Casimir inequalities for a spin-(½, ½, 1) Heisenberg strip with three sites, one square and four pentagons per cell

Each cell n ∈ ℤ has spins aₙ, bₙ and cₙ of lengths ½, ½ and 1 (ħ = 1), and

H = Σₙ [4 (aₙ·bₙ + aₙ·cₙ + cₙ·bₙ₊₁ + cₙ·cₙ₊₁) + 3 bₙ·aₙ₊₁].

Bound the ground-state energy per cell, e, in exact rationals by adding angular momenta.

Bounds and percentage ranges are rounded outwards (lower ends down, upper ends up), but a fraction's decimal after ≈ is rounded to the nearest. The gap and percentages come from the printed bounds.

Averaged over n, let x = ⟨aₙ·bₙ⟩, y = ⟨aₙ·cₙ + cₙ·bₙ₊₁⟩/2, z = ⟨bₙ·aₙ₊₁⟩ and u = ⟨cₙ·cₙ₊₁⟩, so that e = 4x + 8y + 3z + 4u. A block here is two groups of spins, with one coupling inside each and one between them. The pairs in a group of total length A add up to [A(A + 1) − Σs(s + 1)]/2, and groups of lengths A ≥ B have a scalar product in [−B(A + 1), AB]. A block's lowest level, averaged over its images under the lattice's symmetries, is a linear inequality on the means, and a linear program combines these.

Single bonds give x ≥ −3/4, y ≥ −1, z ≥ −3/4 and u ≥ −2, so e ≥ −3 − 8 − 9/4 − 8 = −85/4 = −21.25.

Blocks of three spins:
- a₁·(b₁ + c₁) ≥ −½×(3/2 + 1), so x + y ≥ −5/4 (the last optimum had −7/4).
- a₂·(b₁ + c₂) ≥ −½×(3/2 + 1), so y + z ≥ −5/4 (was −7/4).
- c₂·(c₁ + c₃) ≥ −1×(2 + 1), so u ≥ −3/2 (was −2).
Then e = 4(x + y) + y + 3(y + z) + 4u ≥ −5 − 1 − 15/4 − 6 = −63/4 = −15.75. An optimal point is x = −1/4, y = −1, z = −1/4, u = −3/2.

Blocks of four spins:
- a₂·(b₁ + b₂ + c₂) ≥ −½×(2 + 1), so x + y + z ≥ −3/2.
- c₁·(a₁ + b₂ + c₂) ≥ −1×(2 + 1), so 2y + u ≥ −3 (was −7/2).
- c₂·(c₁ + a₂ + c₃) ≥ −1×(5/2 + 1), so y + 2u ≥ −7/2 (was −4).
Then e = (x + y) + 3(x + y + z) + (4/3)(2y + u) + (4/3)(y + 2u) ≥ −5/4 − 9/2 − 4 − 14/3 = −173/12 ≈ −14.4167. An optimal point is x = −5/12, y = −5/6, z = −1/4, u = −4/3.

Blocks of five spins:
- c₂·(c₁ + a₂ + b₃ + c₃) ≥ −1×(3 + 1), so y + u ≥ −2 (was −13/6).
Then e = (x + y) + 3(x + y + z) + 4(y + u) ≥ −5/4 − 9/2 − 8 = −55/4 = −13.75. An optimal point is x = −3/4, y = −1/2, z = −1/4, u = −3/2. Such blocks of six gain nothing in x, y, z and u alone.

Bring in the uncoupled p = ⟨bₙ·cₙ + cₙ·aₙ₊₁⟩/2, which must cancel in the end:
- With c₁ + b₂ + c₂ of length ½, 3/2 or 5/2, 3 a₂·(c₁ + b₂ + c₂) + c₁·b₂ + c₁·c₂ + b₂·c₂ is at least −9/4 − 2 = −17/4, −15/4 − 1/2 = −17/4 or −21/4 + 2 = −13/4, so 3x + 4y + u + 4p ≥ −17/4.
- With b₁ + a₂ of length 0 or 1, −c₁·(b₁ + a₂) + b₁·a₂ is at least 0 − 3/4 = −3/4 or −1 + 1/4 = −3/4, so z − 2p ≥ −3/4.
Then e = (x + y + z) + (3x + 4y + u + 4p) + 3(y + u) + 2(z − 2p) ≥ −3/2 − 17/4 − 6 − 3/2 = −53/4 = −13.25. An optimal point is x = −1/4, y = −1/2, z = −3/4, u = −3/2, p = 0.

Bring in the uncoupled q = ⟨aₙ·bₙ₊₁⟩, r = ⟨aₙ·cₙ₊₁ + cₙ·bₙ₊₂⟩/2 and t = ⟨cₙ·cₙ₊₂⟩, which must cancel in the end:
- With b₁ + c₁ of length ½ or 3/2, 3 a₁·(b₁ + c₁) + b₁·c₁ is at least −9/4 − 1 = −13/4 or −15/4 + 1/2 = −13/4, so 3x + 3y + p ≥ −13/4.
- With c₁ + a₂ + b₃ + c₃ of length 0, 1, 2 or 3, 3 c₂·(c₁ + a₂ + b₃ + c₃) + c₁·a₂ + c₁·b₃ + c₁·c₃ + a₂·b₃ + a₂·c₃ + b₃·c₃ is at least 0 − 11/4 = −11/4, −6 − 7/4 = −31/4, −9 + 1/4 = −35/4 or −12 + 13/4 = −35/4, so 6y + 6u + 2p + q + 2r + t ≥ −35/4.
- With c₁ + a₂ and b₃ + c₃ of lengths (½, ½), (½, 3/2), (3/2, ½) or (3/2, 3/2), −3 (c₁ + a₂)·(b₃ + c₃) + c₁·a₂ + 3 b₃·c₃ is at least −3/4 − 1 − 3 = −19/4, −9/4 − 1 + 3/2 = −7/4, −9/4 + 1/2 − 3 = −19/4 or −27/4 + 1/2 + 3/2 = −19/4, so 4p − 3q − 6r − 3t ≥ −19/4.
Then e = (3x + 4y + u + 4p) + (1/3)(3x + 3y + p) + (1/2)(6y + 6u + 2p + q + 2r + t) + 3(z − 2p) + (1/6)(4p − 3q − 6r − 3t) ≥ −17/4 − 13/12 − 35/8 − 9/4 − 19/24 = −51/4 = −12.75. An optimal point is x = −21/44, y = −31/44, z = −7/44, u = −13/11, p = 13/44, q = 5/44, r = 1/2, t = 19/22.

All two-group blocks of up to six among seven consecutive spins (ordered a₁, b₁, c₁, a₂, …), with 12 unknowns, give e ≥ −221/18 ≈ −12.2778 from 7 inequalities, a separate certificate that is not printed. The uncoupled p, q, r and t were picked with hindsight, by trying subsets of the means in this program's certificate.

From above, take products of blocks in which two groups at full length are coupled to their least total spin. The projection theorem gives the moments, and a bond between blocks has their product. Periods of 1, 2 and 3 cells were searched.
- Single spins, repeated every two cells: point a₁, b₂, c₂ up and b₁, c₁, a₂ down. Then x = −1/4, y = −1/2, z = 1/4 and u = −1, so e ≤ −33/4 = −8.25.
- Pairs: nothing lower was found.
- Up to five spins, repeated every two cells: couple c₁ + a₂ + b₃ (spin 2) with b₂ + c₂ (spin 3/2) to total spin ½, pointing down, so that, for example, ⟨c₁·c₂⟩ = −3/2, ⟨a₂·b₂⟩ = −3/8, ⟨c₁·b₂⟩ = −3/4, ⟨cᶻ₁⟩ = −1/2, ⟨aᶻ₂⟩ = −1/4, ⟨bᶻ₂⟩ = 1/6 and ⟨cᶻ₂⟩ = 1/3; point a₁ up. Then x = (−1/8 − 3/8)/2 = −1/4, y = (−1/4 − 3×3/4)/4 = −5/8, z = (1/16 + 1/12)/2 = 7/96 and u = (−3/2 − 1/6)/2 = −5/6, so e ≤ −875/96 ≈ −9.1146.

Numerically, locally translation-invariant density matrices on 9 spins certify e ≥ −11.816 (0.5 s for the best cluster tried), and a matrix-product state of bond dimension 32 certifies e ≤ −11.488 (1 s). The gap between the rational bounds −221/18 (from all two-group blocks) and −875/96 is 3.16, about 28% of |e| ≈ 11.488. By the numerical bounds, the rational lower bound's own error is 14 to 25% of that gap.

The matrix-product state has x = −0.4791, y = −0.6834, z = 0.1042, u = −1.1045, p = 0.4200, q = 0.1753, r = 0.3267 and t = 0.5786 (uncertified). Its excess over −51/4, which includes its own error, is the sum of each inequality's slack times its multiplier:

inequality | slack | multiplier | product
3x + 4y + u + 4p ≥ −17/4 | 0.6546 | 1 | 0.6546
3x + 3y + p ≥ −13/4 | 0.1825 | 1/3 | 0.0608
6y + 6u + 2p + q + 2r + t ≥ −35/4 | 0.2699 | 1/2 | 0.1350
z − 2p ≥ −3/4 | 0.0142 | 3 | 0.0426
4p − 3q − 6r − 3t ≥ −19/4 | 2.2081 | 1/6 | 0.3680

These products, from the rounded means, add up to 1.2610.

With coupling J on the x, y and u bonds, e = Jx + 2Jy + 3z + Ju. Leaving out the uncoupled pairs, the inequalities above give:

J | optimal x, y, z, u | e ≥
0 to 3 | −1/4, −1/2, −3/4, −3/2 | −9/4 − (11/4)J
3 to 12 | −3/4, −1/2, −1/4, −3/2 | −3/4 − (13/4)J